Building the Kantorovich potential of three electrons on 8 sites of a square lattice

A finite lattice model has three electrons, at most one per site. The sites are A (0,0), B (1,0), C (2,0), D (2,1), E (3,1), F (0,2), G (1,2), H (2,2):

  A B C
      D E
  F G H

The Coulomb pair energy 100/r is rounded to w = 100, 71, 50, 45, 35, 32 at squared distances r² = 1, 2, 4, 5, 8, 10. The mean occupations are ρ = A 0.2, B 0.3, C 0.4, D 0.8, E 0.4, F 0.2, G 0.3, H 0.4. A plan is a mixture of configurations (lists of occupied sites) with these means, and V is the least mean repulsion of any plan. No quantum state with these occupations has less.

The pair energies are
    B   C   D   E  F   G   H
A 100  50  45  32 50  45  35
B     100  71  45 45  50  45
C         100  71 35  45  50
D             100 45  71 100
E                 32  45  71
F                    100  50
G                        100

Given any potential u on the sites, call a configuration's repulsion minus its sum of u its net energy. If c is the lowest of the 56 net energies, averaging gives V ≥ c + Σ u_i ρ_i. Start from the Hartree potential Σ_{j≠i} w_ij ρ_j, rounded: u = A 136, B 177, C 189, D 181, E 177, F 136, G 177, H 189. The lowest is BEG, with c = 140 − 177 − 177 − 177 = −391, so V ≥ −391 + 527.4 = 136.4.

If every lowest configuration has at most k electrons in a set S, but ρ(S) > k, raising u on S by δ gains δ(ρ(S) − k), until a fuller configuration ties. Each step scans many sets for an S with a large gain. It lists the configurations that are lowest, then one that ties with them soonest and its present net energy. A site written twice counts double, and is raised by 2δ.
1. S = D has ρ = 0.8 but gets none from BEG. BDG has 1 there, at 192 − 177 − 181 − 177 = −343, so δ = 48. Now u = (136, 177, 189, 229, 177, 136, 177, 189), c = −391, V ≥ 174.8.
2. S = CDEH has ρ = 2 but gets 1 from BDG, BEG. BEH has 2 there, at 161 − 177 − 177 − 189 = −382, so δ = 9. Now u = (136, 177, 198, 238, 186, 136, 177, 198), c = −400, V ≥ 183.8.
3. S = ADEF has ρ = 1.6 but gets 1 from BDG, BEG, BEH, CEG. ADH has 2 there, at 180 − 136 − 238 − 198 = −392, so δ = 8. Now u = (144, 177, 198, 246, 194, 144, 177, 198), c = −408, V ≥ 188.6.
4. S = DE has ρ = 1.2 but gets 1 from ADH, BDG, BEG, BEH, CDF, CEG. ADE has 2 there, at 177 − 144 − 246 − 194 = −407, so δ = 1. Now u = (144, 177, 198, 247, 195, 144, 177, 198), c = −409, V ≥ 188.8.
5. S = BCCDDEGHH has ρ = 4.2 but gets at most 4 from ADE, ADH, BDG, BEG, BEH, CDF, CEG, DEF. BDH has 5 there, at 216 − 177 − 247 − 198 = −406, so δ = 3. Now u = (144, 180, 204, 253, 198, 144, 180, 204), c = −421, V ≥ 189.4.
6. S = DE has ρ = 1.2 but gets 1 from ADH, BDG, BDH, BEH, CDF, CDG, CEG. ADE has 2 there, at 177 − 144 − 253 − 198 = −418, so δ = 3. Now u = (144, 180, 204, 256, 201, 144, 180, 204), c = −424, V ≥ 190.

The lowest configurations can now be mixed into ρ, and such a plan attains the bound:
probability | configuration | repulsion | sum of u
0.3 | CDG | 100 + 45 + 71 = 216 | 640
0.2 | BEH | 45 + 45 + 71 = 161 | 585
0.1 | ADE | 45 + 32 + 100 = 177 | 601
0.1 | ADH | 45 + 35 + 100 = 180 | 604
0.1 | BDH | 71 + 45 + 100 = 216 | 640
0.1 | CDF | 100 + 35 + 45 = 180 | 604
0.1 | DEF | 100 + 45 + 32 = 177 | 601
Hence V = 0.3·216 + 0.2·161 + 0.1·177 + 0.1·180 + 0.1·216 + 0.1·180 + 0.1·177 = 190, which is 73.42 below the mean field, Σ_{i<j} w_ij ρ_i ρ_j = 263.42. Relative to that 73.42, the gap was 73% initially, 21% after step 1, 1.9% after step 3 and 0.82% after step 5.

Other starting points would have given:
trial potential | u, rounded | lowest | V ≥ | gap
zero | 0, 0, 0, 0, 0, 0, 0, 0 | AEF | 114 | 104%
the Fermi–Amaldi potential, 2/3 of Σ_{j≠i} w_ij ρ_j | 91, 118, 126, 120, 118, 91, 118, 126 | BEG | 137.2 | 72%
the potential of ρ less the one unit of charge nearest the site (its own first) | 81, 110, 129, 161, 117, 81, 110, 129 | ACH, CFH | 173.2 | 23%